An image state above a dielectric film

A film of thickness d = 2 and permittivity 1.5 lies on a substrate of permittivity 4.5, so v = 0.05/z + 0.12Σ (−0.1)ⁿ⁻¹/(z + 2n) over n ≥ 1. In atomic units H = −½ d²/dz² + V on the continuum z > 0, with a hard wall at 0 and V = −v. Enclose E, the third level.

Bounds are rounded outwards (lower ones down, upper ones up), and coefficients so as to raise the parabola. Gaps and percentages come from the printed numbers.

Near 0, v ≈ 0.05/z + 0.05719, and far out v ≈ (7/44)/z − (24/121)/z². Since V ≥ −(7/44)/z, the Coulomb level with two nodes, n = 3, gives E ≥ −(7/44)²/(2·3²) = −49/34848. V is concave in z², so it lies below the parabola −0.001245 + 0.00000001145z² that touches at z = 190. Its frequency is ω = √0.0000000229, so E ≤ −0.001245 + 5.5ω ≤ −0.000412.

Some values, each from the unrounded v:
z | z·v | V | parabola
3 | 0.117 | −0.0391 | −0.00124
10 | 0.142 | −0.0142 | −0.00124
20 | 0.150 | −0.00750 | −0.00124
50 | 0.155 | −0.00311 | −0.00122
70 | 0.156 | −0.00223 | −0.00119
100 | 0.157 | −0.00157 | −0.00113
200 | 0.158 | −7.91e-4 | −7.87e-4
500 | 0.159 | −3.17e-4 | 0.00162

Temple's E ≥ ⟨H⟩ − variance/(ρ − ⟨H⟩) needs a floor ρ under all but three levels. Counting nodes in a staircase below V gives ρ = −0.000731.

Lehmann's and Ritz's bounds from z (1 + (α − 0.05)z)exp(−αz), with a geometric sequence of α chosen afresh in each row. The moments (uncertified) are Ritz's, and the variance is that of the mixture with the highest Temple bound. Gaps are relative to the binding at the best upper bound.
functions | first α | ratio | ⟨z⟩ | ⟨v⟩ | variance | lower | upper | gap/binding | seconds, given the α
3 | 0.033 | 2 | 105 | 0.00221 | 8.6e-8 | −0.00140 | −0.00120 | 0.16 | 0.03
4 | 0.03 | 2 | 113 | 0.00198 | 4.3e-8 | −0.001288 | −0.001194 | 0.077 | 0.02
5 | 0.04 | 1.5 | 101 | 0.00223 | 2.0e-8 | −0.001257 | −0.001221 | 0.029 | 0.03
7 | 0.04 | 1.5 | 99.6 | 0.00227 | 3.4e-9 | −0.0012279 | −0.0012232 | 0.0038 | 0.03
10 | 0.04 | 1.3 | 96.2 | 0.00234 | 3.3e-10 | −0.00122661 | −0.00122630 | 2.5e-4 | 0.05
14 | 0.03 | 1.3 | 96.1 | 0.00234 | 1.2e-11 | −0.001226386 | −0.001226368 | 1.5e-5 | 0.06
19 | 0.04 | 1.2 | 96.1 | 0.00234 | 3.5e-13 | −0.00122637311 | −0.00122637290 | 1.7e-7 | 0.08

So −0.00122637311 ≤ E ≤ −0.00122637290. Half of the variance comes from z < 7.4 with three functions, and from z < 230 with 19. Relative to the binding energy, the earlier lower bound falls short of the best upper one by 15% (Coulomb). The state is bound by about 33.4 meV, 5.1 nm above the wall on average.

Varying d:
d | parabola | lower | upper
0.7 | −0.000416 | −0.0013195 | −0.0013193
1.4 | −0.000413 | −0.0012638 | −0.0012636
2 | −0.000412 | −0.0012264 | −0.0012263
2.8 | −0.000409 | −0.0011855 | −0.0011854
5.6 | −0.000403 | −0.0010840 | −0.0010839